Cutting the dianion of biphenylene into fragments: lower bounds in the extended Hubbard model

The neutral parent is C₁₂H₈, with the SMILES C1=CC=C2C(=C1)C1=CC=CC=C21. Its 12 carbons, numbered in that order, have one π orbital each, and the 14 bonds are 1–2–3–4–5–6, 7–8–9–10–11–12, 1–6, 4–12, 5–7 and 7–12. The Hamiltonian is H = −t Σ hᵢⱼ + U Σ nᵢ↑nᵢ↓ + V Σ (nᵢ − 1)(nⱼ − 1), where hᵢⱼ = Σσ (c†ᵢσ cⱼσ + h.c.) hops along a bond. Here t = 1, U = 12 and V = 1.5 on the bonds, so energies are in units of t.

We bound E₀, the lowest energy of this finite lattice model with 14 π electrons, using interacting pieces of at most six atoms.

Bounds are rounded outwards (lower ones down, upper ones up). Gaps and percentages come from the printed numbers.

From above, the best determinant found, with Sᶻ = 1, gives 19.140 and a Lanczos vector of spin 0 over 627,264 determinants gives E₀ ≤ 17.194, with a hopping energy of −9.27. For a lower bound, put xᵢ = nᵢ − 1 and qᵢ = xᵢ²/2. Since Σxᵢ = 2, the on-site terms equal 12Σqᵢ + 12, and any multiple μ(Σxᵢ − 2) can be subtracted. If H is cut into pieces, E₀ is at least the sum of their lowest eigenvalues, each taken over all electron numbers N and spins S (Anderson's bound).

Start with the connected triples. Each term is shared equally among those of the 20 pieces that contain it. Here μ = 4.2, which leaves a constant of 20.4. Like pieces share a row.

piece | how many | N, S | energy ≥
−0.5(h₁₂ + h₂₃) + 4(q₁ + q₂) + 3q₃ − 1.4(x₁ + x₂) − 1.05x₃ + 0.75(x₁x₂ + x₂x₃) | 4 | 3, 1/2 | −0.458
−0.5h₁₆ − (1/3)h₅₆ + 4q₁ + 1.5q₅ + 3q₆ − 1.4x₁ − 0.525x₅ − 1.05x₆ + 0.75x₁x₆ + 0.5x₅x₆ | 4 | 3, 1/2 | −0.430
−(1/3)h₃₄ − 0.25h₄₅ + 3q₃ + 1.5(q₄ + q₅) − 1.05x₃ − 0.525(x₄ + x₅) + 0.5x₃x₄ + 0.375x₄x₅ | 8 | 3, 1/2 | −0.319
−0.25(h₄₅ + h₅₇) + 1.5(q₄ + q₅ + q₇) − 0.525(x₄ + x₅ + x₇) + 0.375(x₄x₅ + x₅x₇) | 4 | 4, 0 | −0.283

So E₀ ≥ 20.4 − 4×0.458 − 4×0.430 − 8×0.319 − 4×0.283 = 13.164. The pieces' ground states disagree: ⟨h₄₅⟩ is 0.84 in {3, 4, 5} but 1.21 in {4, 5, 12} (the symmetry-averaged trial state has 0.42), and ⟨q₄⟩ is 0.039 in {4, 5, 6} but 0.206 in {4, 7, 12} (the trial state has 0.119). Moving a little of a term to the piece where it contributes the higher energy raises the sum.

The next table tunes the shares, then adds a free-electron piece that spans the whole graph (its minimum is −Σ|one-electron levels|), and then lets overlapping pieces trade terms Sᵢ·Sⱼ, xᵢxⱼ and longer hops that cancel in the sum. Each entry has its own tuned μ.

pieces | how many | atoms in each | equal | tuned | free piece | trades | gap/hopping energy | seconds
bonds | 14 | 2 | 10.28 | 10.46 | 12.13 | 12.13 | 55% | 0.6
stars (an atom and its neighbours) | 12 | 3–4 | 14.19 | 15.14 | 15.14 | 15.15 | 22% | 1.5
connected triples | 20 | 3 | 13.26 | 14.02 | 14.11 | 14.42 | 30% | 1.2
squares and hexagons | 3 | 4–6 | 15.81 | 15.85 | 15.85 | 15.85 | 14% | 4.5
connected sets of four | 31 | 4 | 13.94 | 15.58 | 15.58 | 15.63 | 17% | 7.4
bonds with all their neighbours | 14 | 4–6 | 14.87 | 16.03 | 16.03 | 16.09 | 12% | 19

For the bonds with all their neighbours, the three steps remove 50%, 0% and 3% of the equal shares' gap.

Here is a whole certificate on the bonds with all their neighbours, with the shares from the column “tuned” rounded. Here μ = 4.65, which leaves a constant of 21.3. Six pieces are left with no terms. Copies are images under the symmetries of H. A piece's slack is its mean in the symmetry-averaged trial state less its bound.

piece | copies | N, S | energy ≥ | slack
−0.5h₁₂ − h₂₃ − 0.6h₃₄ + 2.9q₁ + 9.1q₂ + 9.5q₃ + 2.6q₄ − 1.1x₁ − 3.55(x₂ + x₃) − 0.9x₄ + 0.75x₁x₂ + 1.5x₂x₃ + 0.15x₃x₄ | 4 | 5, 1/2 | −0.767 | 0.149
−0.2(h₃₄ + h₅₆ + h₇,₁₂) − 0.3h₄₅ − 0.25(h₄,₁₂ + h₅₇) + 1.25(q₃ + q₆) + 3.6(q₄ + q₅) + 1.1(q₇ + q₁₂) − 0.55(x₃ + x₆) − 1.45(x₄ + x₅) − 0.4(x₇ + x₁₂) + 0.7(x₃x₄ + x₅x₆) + 0.95x₄x₅ + 0.4(x₄x₁₂ + x₅x₇) − 0.25x₇x₁₂ | 2 | 7, 1/2 | −0.556 | 0.156
−0.2(h₃₄ + h₅₇ + h₁₁,₁₂) − 0.25(h₄₅ + h₇,₁₂) − 0.3h₄,₁₂ + 1.25(q₃ + q₁₁) + 3.6(q₄ + q₁₂) + 1.1(q₅ + q₇) − 0.55(x₃ + x₁₁) − 1.5(x₄ + x₁₂) − 0.4(x₅ + x₇) + 0.65(x₃x₄ + x₁₁x₁₂) + 0.4(x₄x₅ + x₇x₁₂) + 0.95x₄x₁₂ − 0.25x₅x₇ | 2 | 7, 1/2 | −0.569 | 0.153

So E₀ ≥ 21.3 − 4×0.767 − 2×0.556 − 2×0.569 = 15.982. The slacks of all copies add up to 1.214, which is this certificate's gap up to rounding, and 49% of that lies in the piece on {1, 2, 3, 4} and its images. The best entry in the table of all the cuts gives 16.09 ≤ E₀ ≤ 17.194.